The Neumann gap of a polyomino of 26 squares

· · · · A B · ·
· · · · · C D E
· · · F G H · ·
· · · I · J K ·
L · M N O P Q R
S T U · V W X ·
Y · · · · · · ·
Z · · · · · · ·

With ∂ψ/∂n = 0 on the boundary of these 26 unit squares, the continuum −∇² has λ₁ = 0. Bound λ₂. Where does the comparison with a graph lose?

Bounds are rounded outwards (lower ones down, upper ones up). Widths come from the printed bounds.

Let m be the mean of ψ on a square. Over adjacent pairs, Σ(m − m′)² ≤ ∫|∇ψ|², and the variance within the squares is at most ∫|∇ψ|²/π². Adding the variances between and within them gives 1/λ₂ ≤ 1/a + 1/π², where a is the gap of the squares' graph Laplacian.

Dropping FI, KQ, OV and QX leaves a tree. Join every pair of squares by its path. By Cauchy–Schwarz, 26/a is at most the largest total length of the paths through one link.

link | smaller side | sizes | each side's summed distances to it | total length
OP | ILMNOSTUYZ | 10, 16 | 36, 41 | 10×16 + 16×36 + 10×41 = 1146
NO | ILMNSTUYZ | 9, 17 | 27, 57 | 9×17 + 17×27 + 9×57 = 1125
JP | ABCDEFGHJK | 10, 16 | 23, 54 | 10×16 + 16×23 + 10×54 = 1068
MN | LMSTUYZ | 7, 19 | 19, 75 | 7×19 + 19×19 + 7×75 = 1019
HJ | ABCDEFGH | 8, 18 | 14, 71 | 8×18 + 18×14 + 8×71 = 964
MU | LSTUYZ | 6, 20 | 13, 94 | 6×20 + 20×13 + 6×94 = 944
TU | LSTYZ | 5, 21 | 8, 114 | 5×21 + 21×8 + 5×114 = 843
ST | LSYZ | 4, 22 | 4, 135 | 4×22 + 22×4 + 4×135 = 716
CH | ABCDE | 5, 21 | 6, 92 | 5×21 + 21×6 + 5×92 = 691
SY | YZ | 2, 24 | 1, 158 | 2×24 + 24×1 + 2×158 = 388
PW | VWX | 3, 23 | 2, 82 | 3×23 + 23×2 + 3×82 = 361
BC | AB | 2, 24 | 1, 116 | 2×24 + 24×1 + 2×116 = 304
CD | DE | 2, 24 | 1, 116 | 2×24 + 24×1 + 2×116 = 304
GH | FG | 2, 24 | 1, 100 | 2×24 + 24×1 + 2×100 = 272
PQ | QR | 2, 24 | 1, 84 | 2×24 + 24×1 + 2×84 = 240
YZ | Z | 1, 25 | 0, 182 | 25 + 182 = 207
LS | L | 1, 25 | 0, 160 | 25 + 160 = 185
AB | A | 1, 25 | 0, 140 | 25 + 140 = 165
DE | E | 1, 25 | 0, 140 | 25 + 140 = 165
FG | F | 1, 25 | 0, 124 | 25 + 124 = 149
QR | R | 1, 25 | 0, 108 | 25 + 108 = 133
VW | V | 1, 25 | 0, 106 | 25 + 106 = 131
WX | X | 1, 25 | 0, 106 | 25 + 106 = 131
IN | I | 1, 25 | 0, 100 | 25 + 100 = 125
JK | K | 1, 25 | 0, 92 | 25 + 92 = 117

So a ≥ 13/573 and λ₂ ≥ 0.0226. The full Laplacian has the diagonal (1, 2, 3, 2, 1, 2, 2, 3, 2, 3, 2, 1, 2, 3, 3, 4, 4, 1, 3, 2, 2, 2, 3, 2, 2, 1). With 0.0462 taken off it, the pivots are 0.954, 0.905, 1.85, 1.41, 0.246, 1.95, 1.44, 0.918, 1.12, 1.73, 1.38, 0.954, 1.95, 1.45, 2.27, 2.45, 2.29, 0.517, 1.91, 1.43, 0.427, 1.10, −0.091, 54.1, 1.05, 7.8×10⁻⁵. Only W's is negative, so a > 0.0462 and λ₂ ≥ 0.0459. From above, try a bilinear ψ with these corner values:

  ·   ·   ·   · −11 −11 −11   ·   ·
  ·   ·   ·   · −11 −10 −10 −11 −11
  ·   ·   ·  −3  −4  −7  −9 −11 −11
  ·   ·   ·  −2  −3  −6  −6  −6   ·
 18  18   6   2   0  −4  −5  −5  −5
 18  17  10   6  −1  −3  −5  −5  −6
 19  17  12  10  −3  −3  −4  −5   ·
 20  20   ·   ·   ·   ·   ·   ·   ·
 21  21   ·   ·   ·   ·   ·   ·   ·

Summed from A to Z, ∫|∇ψ|² = (4 + 6 + 34 + 16 + 0 + 12 + 60 + 34 + 88 + 16 + 6 + 4 + 192 + 160 + 58 + 16 + 0 + 4 + 16 + 226 + 112 + 16 + 16 + 4 + 34 + 6)/6 = 190, ∫ψ² = (4162 + 3972 + 2932 + 3790 + 4356 + 330 + 930 + 1780 + 64 + 1000 + 1092 + 11344 + 1392 + 184 + 172 + 658 + 900 + 994 + 11350 + 7168 + 3304 + 232 + 514 + 814 + 13012 + 15132)/36 = 15263/6 and ∫ψ = 3/4. Without its mean, ψ gives λ₂ ≤ 0.0747. On triangles of diameter h, Crouzeix–Raviart elements with Liu's correction, and conforming linear ones, give these lower and upper bounds:

h | edges | lower | upper | width/upper | time
1 | 179 | 0.0538 | 0.0745 | 28% | 10 ms
1/2 | 670 | 0.0586 | 0.0670 | 13% | 20 ms
1/4 | 2588 | 0.0608 | 0.0642 | 5.3% | 50 ms
1/8 | 10168 | 0.0618 | 0.0632 | 2.2% | 0.3 s (also bounding λ₃ to λ₆)

Test each step on an accurate normalized trial state, of energy 0.06244 (uncertified). Its Σ(m − m′)² is 0.0471, which is 75% of that energy. Its means carry 99.6% of the norm, and their Rayleigh quotient on the graph is 0.0473, against a ≈ 0.0462. The largest jumps in m are 0.090 at MN, 0.088 at TU, 0.073 at MU and 0.073 at ST.